Closed-form bounds for a benzenoid C₃₀H₁₆ hydrocarbon of eight rings in the Hubbard model

The molecule is C₃₀H₁₆, with the SMILES c1ccc2c(c1)cc1cc3ccc4c5ccccc5cc5cc6ccc2c1c6c3c54. Its 30 carbons, numbered in that order, have one π orbital each, and the 37 bonds are 1–2–3–4–5–6, 7–8–…–30, 1–6, 4–26, 5–7, 8–27, 10–29, 13–30, 14–19, 21–30 and 23–28. The Hamiltonian is H = −t Σ hᵢⱼ + U Σ nᵢ↑nᵢ↓, where hᵢⱼ = Σσ (c†ᵢσ cⱼσ + h.c.) hops along a bond. Here t = 1 and U = 2, so energies are in units of t.

We bracket E₀, the lowest energy of this finite lattice model with 30 π electrons, from the bond graph and its spectrum. Working figures are rounded, while bounds come from interval arithmetic.

Bounds are rounded outwards (lower ones down, upper ones up), and working figures to the nearest. Gaps and percentages come from the printed bounds, and a percentage after “at least” is rounded down.

The graph is bipartite, with the 15 atoms 1, 3, 5, 8, 10, 12, 14, 16, 18, 20, 22, 24, 26, 28 and 30 on one sublattice and 15 on the other, so by Lieb's theorem the ground state has spin 0. Its adjacency matrix A has no zero eigenvalues, and the eigenvalues are ±x, where y = x² solves y¹⁵ − 37y¹⁴ + 608y¹³ − … − 361 = 0. So x = 2.658, 2.422, 2.159, 1.979, 1.831, 1.596, 1.478, 1.304, 1.237, 1.140, 1, 0.846, 0.842, 0.646 and 0.189. Dropping the repulsion gives E₀ ≥ −2Σx ≥ −42.654.

At half filling the repulsion equals Σ(nᵢ − 1)². Give each atom all of its repulsion and half of each hop. Its d neighbours act as one orbital with hopping √d/2, so that star's lowest energy is 0.5 − √(0.25 + d). With 16 of degree 2 and 14 of degree 3, E₀ ≥ −16×1.0000 − 14×1.3028 = −34.2392.

Langer and Mattis's bound splits H − 15 by spin, into two copies of Tσ + 0.5Σsᵢ(nᵢσ − ½), where Tσ is one spin's hopping and sᵢ = 2nᵢ,−σ − 1 = ±1 is conserved. With s the diagonal matrix of those signs, each is at least −½tr√(A² + 0.25 − 0.5(As + sA)). Changing sign on one sublattice reverses only the last term, so by concavity it can be dropped:
E₀ ≥ 15 − tr√(A² + 0.25) ≈ 15 − 2(2.705 + 2.473 + 2.216 + 2.041 + 1.898 + 1.672 + 1.560 + 1.397 + 1.334 + 1.245 + 1.118 + 0.983 + 0.979 + 0.817 + 0.535) = −30.946, and the certified bound is E₀ ≥ −30.946.

For upper bounds, let the two spins fill the negative levels of −A with opposite staggered potentials ±Δ. At Δ = 0.1, with ω = √(x² + Δ²), each eigenvalue ±x contributes −x²/ω to the hopping energy and Δ/ω to the total staggered moment.

x | eigenvalues | ω | x²/ω | Δ/ω
2.658 | 2 | 2.660 | 2.656 | 0.038
2.422 | 2 | 2.424 | 2.420 | 0.041
2.159 | 2 | 2.161 | 2.157 | 0.046
1.979 | 2 | 1.982 | 1.976 | 0.050
1.831 | 2 | 1.834 | 1.828 | 0.055
1.596 | 2 | 1.599 | 1.593 | 0.063
1.478 | 2 | 1.481 | 1.475 | 0.068
1.304 | 2 | 1.308 | 1.300 | 0.076
1.237 | 2 | 1.241 | 1.233 | 0.081
1.140 | 2 | 1.144 | 1.136 | 0.087
1.000 | 2 | 1.005 | 0.995 | 0.100
0.846 | 2 | 0.852 | 0.840 | 0.117
0.842 | 2 | 0.848 | 0.836 | 0.118
0.646 | 2 | 0.654 | 0.638 | 0.153
0.189 | 2 | 0.214 | 0.167 | 0.467

The hopping energy is −42.500, and the moment per atom is m = 0.1040. Each atom's double occupancy is (1 − mᵢ²)/4, and uneven moments only lower the total, so this spin-density wave's repulsion is at most 15(1 − m²) ≈ 14.838, and E₀ ≤ −27.662. A self-consistent unrestricted determinant reaches −27.716, with |n↑ − n↓| = 0.37 (7, 20), 0.36 (9, 22), 0.21 (11, 24), 0.19 (6, 18), 0.18 (12, 25), 0.16 (2, 16), 0.15 (3, 8, 13, 15, 21, 26), 0.14 (1, 10, 17, 23), 0.13 (4, 14, 28, 29), 0.12 (5, 19) and 0.11 (27, 30) on the atoms in brackets.

The free determinant Φ can also be mixed with Σ(nᵢ↑ − ½)(nᵢ↓ − ½)Φ. Φ's bond orders pᵢⱼ = (sign A)ᵢⱼ are 0.602 (1–2), 0.727 (1–6), 0.713 (2–3), 0.577 (3–4), 0.506 (4–5), 0.499 (4–26), 0.543 (5–6), 0.583 (5–7), 0.598 (7–8), 0.559 (8–9), 0.474 (8–27), 0.630 (9–10), 0.508 (10–11), 0.485 (10–29), 0.762 (11–12), 0.528 (12–13), 0.554 (13–30), 0.547 (27–28) and 0.543 (28–29) up to symmetry. Before rounding, they have Σp⁴ = 4.731 over all pairs and Σp³ = 7.519 over bonds. By Wick's theorem the new state has norm² v = (30 + 2×4.731)/16 = 2.466, and lies (42.654 + 2×7.519)/(4v) = 5.849 above Φ. This two-state mixture has about −27.654 + 2.9245 − √(2.9245² + 4v), and gives E₀ ≤ −29.020.

With the two-state mixture, −30.946 ≤ E₀ ≤ −29.020, a gap of 6.6% of that state's binding energy from separate atoms. A matrix-product state of bond dimension 200 reaches −29.458, so at least 22% of that gap is on the upper side. Redoing the closed-form constructions at other U, with Δ retuned (to 0, the free determinant, for U ≤ 1), gives:

U | E₀ ≥ | ≤ spin-density wave | ≤ two-state mixture | gap to the best of these
0.5 | −39.150 | −38.903 | −39.007 | 0.37%
1 | −36.079 | −35.153 | −35.548 | 1.5%
4 | −23.602 | −16.895 | −16.658 | 40%
8 | −15.422 | −9.021 | 7.371 | 71%
16 | −8.732 | −4.595 | 54.974 | 90%